Partition function of an Ising spin glass on a bipyramid over a 9-gon

Spins σ = ±1 on sites a to k have H = −ΣJσσ′ over 27 bonds.
J = 1: ac, dk, ef, gh, ik, jk
J = −1: ab, ad, ae, af, ag, bk, ck, de, fk, gk, ij
J = 2: aj, bc, bj, cd
J = −2: ah, ai, ek, fg, hi, hk
Bound ln Z at kT = 2.

Bounds are rounded outwards (lower ones down, upper ones up), and the gaps between them come from the printed numbers.

As a trial state, keep only the tree ah, aj, bc, bj, cd, ef, ek, gh, hk, ik. Correlations multiply along it, with t₁ = tanh(1/2) = 0.4621 and t₂ = tanh(1) = 0.7616, so the other bonds' J⟨σσ⟩ are: ab via j, −t₂²; ac via jb, t₂³; ad via jbc, −t₂⁴; ae via hk, t₂³; af via hke, t₁t₂³; ag via h, t₁t₂; ai via hk, −2t₁t₂²; bk via jah, −t₂⁴; ck via bjah, −t₂⁵; de via cbjahk, t₂⁷; dk via cbjah, t₂⁶; fg via ekh, −2t₁²t₂²; fk via e, t₁t₂; gk via h, t₁t₂; hi via k, 2t₁t₂; ij via kha, −t₁t₂³; jk via ah, t₂³. Gibbs–Bogoliubov adds (5t₁t₂ − t₂² − 2t₁t₂² + 3t₂³ − 2t₁²t₂² − 2t₂⁴ − t₂⁵ + t₂⁶ + t₂⁷)/T to 11 ln 2 + 7 ln cosh(1) + 3 ln cosh(1/2), so ln Z ≥ 11.589. Retuning the tree's correlations gives 11.975, with bj moving most, to 0.43.

If a random tree contains each bond with probability ρ, then H is the mean of tree models with couplings J/ρ, and convexity bounds ln Z from above. With the three trees
ae, ai, bc, cd, ck, ef, fg, hi, hk, jk
ab, ac, ad, af, ag, ah, bj, bk, de, ik
ah, aj, bj, cd, dk, ek, fk, gh, gk, ij
equally likely, ln Z ≤ 11 ln 2 + (23/3) ln cosh(3/2) + (7/3) ln cosh(3) ≤ 19.572. Weighting all spanning trees by Π|J| makes ρ = |J| times the effective resistance: it runs from about 0.26 on ab to about 0.59 on fg. The unrounded values give 19.472.

Any n sites can hold Σρ ≤ n − 1, and within that limit the best ρ evens out |J|/ρ. The densest part is the whole graph, with Σ|J| = 37 for ten tree bonds. So ln Z ≤ 11 ln 2 + 10 ln cosh(37/20) ≤ 19.438, whatever the signs.

Splitting Z by the relative signs of some spins merges them into one, which feels the sum of their fields. Each line bounds one branch's ln Z with its own best ρ, after any constant ΣJσσ′/T among the merged spins.
a = k: field −2b − 3e − 2f − 2g − 4h − i + 3j; 10 ln 2 + ln cosh(2) + 6 ln cosh(11/6) + 2 ln cosh(5/4) ≤ 16.521
a = −k: field 2c − 2d + e − 3i + j; 10 ln 2 + 5 ln cosh(3/2) + 4 ln cosh(1) ≤ 12.944
a = k = j: field −3e − 2f − 2g − 4h − 2i; 3/2 + 9 ln 2 + 2 ln cosh(2) + 3 ln cosh(11/6) + 2 ln cosh(1) + ln cosh(1/2) ≤ 14.8723
a = k = −j: field −4b − 3e − 2f − 2g − 4h; −3/2 + 9 ln 2 + 2 ln cosh(2) + 3 ln cosh(11/6) + 2 ln cosh(5/4) + ln cosh(1) ≤ 12.5899
a = −k = j: field 2b + 2c − 2d + e − 4i; 1/2 + 9 ln 2 + ln cosh(2) + 3 ln cosh(5/3) + 4 ln cosh(1) ≤ 12.8242
a = −k = −j: field −2b + 2c − 2d + e − 2i; −1/2 + 9 ln 2 + 3 ln cosh(5/3) + 5 ln cosh(1) ≤ 10.9330
The table sums Z over these branches and those of further splits, giving each its own retuned tree for the lower bound. The spins are picked greedily for the upper bound, in an untimed search. Gaps are relative to ln Z − 11 ln 2, which by enumeration is 4.971.
spins merged | ln Z ≥ | ln Z ≤ | gap | time
ak | 12.268 | 16.549 | 86% | 0.09 s
akj | 12.424 | 15.096 | 54% | 0.2 s
akjf | 12.529 | 13.988 | 29% | 0.3 s
akjfh | 12.562 | 13.251 | 14% | 0.3 s
akjfhd | 12.592 | 12.735 | 2.9% | 0.3 s
akjfhdb | 12.595 | 12.596 | 0.020% | 0.1 s

Of 18 rings of 3 bonds, 10 are frustrated; of 54 rings of 4 bonds, 30 are frustrated. Enumeration gives the levels −19 (×4), −17 (×20), −15 (×36), −13 (×62), … and ln Z = 12.596. Bethe's choice ρ = 1 gives 14.004, which the bounds already show to be too high. At other temperatures, without branching, ln Z is bounded as follows.
T | tree ≥ | exact | reweighted ≤
8 | 7.90 | 8.05 | 8.66
4 | 8.73 | 9.18 | 11.41
1 | 20.73 | 21.02 | 37.70
1/2 | 39.43 | 39.48 | 74.70